Tangent bounds for a 2D quantum dot with 5 electrons (4 up, 1 down) at coupling 1/4

In the 2D continuum and in oscillator units, 5 electrons (4 up, 1 down) have H = Σ (pᵢ² + rᵢ²)/2 + Σ 1/(4rᵢⱼ), with ten pairs. Bound the lowest energy E.

Final and intermediate bounds are rounded outwards (lower ones down, upper ones up), with their coefficients rounded in the safe direction. Gaps come from the printed bounds.

1. No repulsion. The shells hold 1, 2, 1 up and 1 down, with four quanta in all, so E ≥ 4 + 5 = 9.

2. One tangent. 1/r is convex in r², so 1/r ≥ 3/(2d) − r²/(2d³) for any d > 0, which leaves a solvable oscillator. The sum of rᵢⱼ² is the particle number times the sum of squared distances from the centre of mass, so only the relative modes soften, to a frequency Ω. Here Ω² = 1 − 1.25/d³ and the constant is 3.75/d. Filling shells, the relative modes give at least 8Ω. At and near the optimized d:
d = 1.9: Ω = √(1 − 1.25/1.9³) ≥ 0.9042 and E ≥ 1 + 8·0.9042 + 3.75/1.9 ≥ 10.2072
d = 2.08: Ω = √(1 − 1.25/2.08³) ≥ 0.9279 and E ≥ 1 + 8·0.9279 + 3.75/2.08 ≥ 10.2260
d = 2.6: Ω = √(1 − 1.25/2.6³) ≥ 0.9637 and E ≥ 1 + 8·0.9637 + 3.75/2.6 ≥ 10.1519

3. A tangent for each kind of pair. Take d = 1.8 for the four ↑↓ pairs and 2.24 for the six ↑↑ pairs.
The ↑ and ↓ clouds oscillate against each other at √(1 − 1.25/1.8³) ≥ 0.8863.
Within ↑ there are at least 7 quanta with zero-point motion, at √(1 − 1/2.24³ − 0.25/1.8³) ≥ 0.9317.
E ≥ 1 + 0.8863 + 7·0.9317 + 1.5/1.8 + 2.25/2.24 ≥ 10.2459.

4. A determinant. Fill the unit oscillator's orbitals, labelled by right and left circular quanta: (0,0) (1,0) (0,1) (2,0) for spin up; (0,0) for spin down. The pair distribution follows from the form factors ⟨a|e^(ik·r)|b⟩, quoted without e^(−x/2), where x = k²/2. Each mode contributes the Laguerre polynomial Lₙ(y) on the diagonal, and the squared modulus (m!/n!)y^(n−m)[Lₘ^(n−m)(y)]² between m < n quanta, with y = x/2. The squared form factors between different orbitals are x/2 for (0,0)(1,0), (0,0)(0,1); x²/8 for (0,0)(2,0); x²/4 for (1,0)(0,1); x − x²/2 + x³/16 for (1,0)(2,0); x³/16 for (0,1)(2,0).
The diagonal form factors sum to 5 − 2x + x²/8, whose square is 25 − 20x + 21x²/4 − x³/2 + x⁴/64.
Exchange removes the sum of all squared moduli, 4 + 3x²/2 + x⁴/64 (spin up) and 1 (spin down).
Halving the rest, Σ⟨e^(ik·rᵢⱼ)⟩ = (10 − 10x + 15x²/8 − x³/4)e^(−x). By Fourier transformation, xʲe^(−x) adds to ⟨rˢ⟩ the Gaussian's value times (−s/2)(1 − s/2)…(j − 1 − s/2).
In Σ⟨1/rᵢⱼ⟩ the powers of x count as 1, 1/2, 3/4, 15/8 times √(π/2), which gives (10 − 5 + 45/32 − 15/32)·√(π/2) ≤ 7.4416.
No particle can lose a quantum, so the centre of mass is in its ground state, and the relative motion has the oscillator energy 4 + 4 = 8, half of it kinetic.

5. The upper bound. Stretching only the relative coordinates by t gives ⟨H⟩ ≤ 1 + 4/t² + 4t² + 1.8604/t. At t = 1.056, E ≤ 10.8093.

Result: 10.2459 ≤ E ≤ 10.8093. Relative to the trial energy's rise above step 1, 1.8093, the gaps are 32.2% (one tangent) and 31.1% (tangents by spin). The trial state's pairs have an rms distance of 1.056·√(5·8/10) ≈ 2.11 and a mean 1/r of 0.705, where step 2's tangent at d = 2.08 credits them with 0.474.

The single tangent and the same determinant at other couplings, with gaps relative to the upper bound's rise above 9:
Coupling 0.05: 9.24900 ≤ 1 + 8·√(1 − 0.25/2³) + 0.75/2 ≤ E ≤ 1 + 4(1.01² + 1/1.01²) + 0.37208/1.01 ≤ 9.36999, a gap of 32.7%
Coupling 0.15: 9.7414 ≤ 1 + 8·√(1 − 0.75/2.05³) + 2.25/2.05 ≤ E ≤ 1 + 4(1.034² + 1/1.034²) + 1.11624/1.034 ≤ 10.0975, a gap of 32.4%
Coupling 0.375: 10.8229 ≤ 1 + 8·√(1 − 1.875/2.1³) + 5.625/2.1 ≤ E ≤ 1 + 4(1.08² + 1/1.08²) + 2.7906/1.08 ≤ 11.6789, a gap of 32.0%
Coupling 0.625: 11.9857 ≤ 1 + 8·√(1 − 3.125/2.2³) + 9.375/2.2 ≤ E ≤ 1 + 4(1.14² + 1/1.14²) + 4.651/1.14 ≤ 13.3561, a gap of 31.5%
Coupling 1.25: 14.738 ≤ 1 + 8·√(1 − 6.25/2.35³) + 18.75/2.35 ≤ E ≤ 1 + 4(1.25² + 1/1.25²) + 9.302/1.25 ≤ 17.252, a gap of 30.5%

Second case. 5 electrons (4 up, 1 down) have H = Σ (pᵢ² + rᵢ²)/2 + Σ 2/rᵢⱼ, with ten pairs.

1. No repulsion. As in the last case.

2. One tangent. Here Ω² = 1 − 10/d³ and the constant is 30/d. Filling shells, the relative modes give at least 8Ω. At and near the optimized d:
d = 2.3: Ω = √(1 − 10/2.3³) ≥ 0.4220 and E ≥ 1 + 8·0.4220 + 30/2.3 ≥ 17.419
d = 2.54: Ω = √(1 − 10/2.54³) ≥ 0.6243 and E ≥ 1 + 8·0.6243 + 30/2.54 ≥ 17.805
d = 3.2: Ω = √(1 − 10/3.2³) ≥ 0.8335 and E ≥ 1 + 8·0.8335 + 30/3.2 = 17.043

3. A tangent for each kind of pair. Take d = 2.33 for the four ↑↓ pairs and 2.7 for the six ↑↑ pairs.
The ↑ and ↓ clouds oscillate against each other at √(1 − 10/2.33³) ≥ 0.4576.
Within ↑ there are at least 7 quanta with zero-point motion, at √(1 − 8/2.7³ − 2/2.33³) ≥ 0.6598.
E ≥ 1 + 0.4576 + 7·0.6598 + 12/2.33 + 18/2.7 ≥ 17.893.

4. A determinant. As in the last case.

5. The upper bound. Stretching only the relative coordinates by t gives ⟨H⟩ ≤ 1 + 4/t² + 4t² + 14.884/t. At t = 1.37, E ≤ 21.504.

Result: 17.893 ≤ E ≤ 21.504. Relative to the trial energy's rise above step 1, 12.504, the gaps are 29.6% (one tangent) and 28.9% (tangents by spin). The trial state's pairs have an rms distance of 1.37·√(5·8/10) ≈ 2.74 and a mean 1/r of 0.543, where step 2's tangent at d = 2.54 credits them with 0.361.

The single tangent and the same determinant at other couplings, with gaps relative to the upper bound's rise above 9:
Coupling 0.4: 10.9408 ≤ 1 + 8·√(1 − 2/2.1³) + 6/2.1 ≤ E ≤ 1 + 4(1.09² + 1/1.09²) + 2.97664/1.09 ≤ 11.8500, a gap of 31.9%
Coupling 1.2: 14.525 ≤ 1 + 8·√(1 − 6/2.34³) + 18/2.34 ≤ E ≤ 1 + 4(1.24² + 1/1.24²) + 8.92992/1.24 ≤ 16.954, a gap of 30.5%
Coupling 3: 21.587 ≤ 1 + 8·√(1 − 15/2.75³) + 45/2.75 ≤ E ≤ 1 + 4(1.5² + 1/1.5²) + 22.3248/1.5 ≤ 26.661, a gap of 28.7%
Coupling 5: 28.401 ≤ 1 + 8·√(1 − 25/3.1³) + 75/3.1 ≤ E ≤ 1 + 4(1.74² + 1/1.74²) + 37.208/1.74 ≤ 35.816, a gap of 27.7%
Coupling 10: 42.85 ≤ 1 + 8·√(1 − 50/3.8³) + 150/3.8 ≤ E ≤ 1 + 4(2.14² + 1/2.14²) + 74.416/2.14 ≤ 54.97, a gap of 26.4%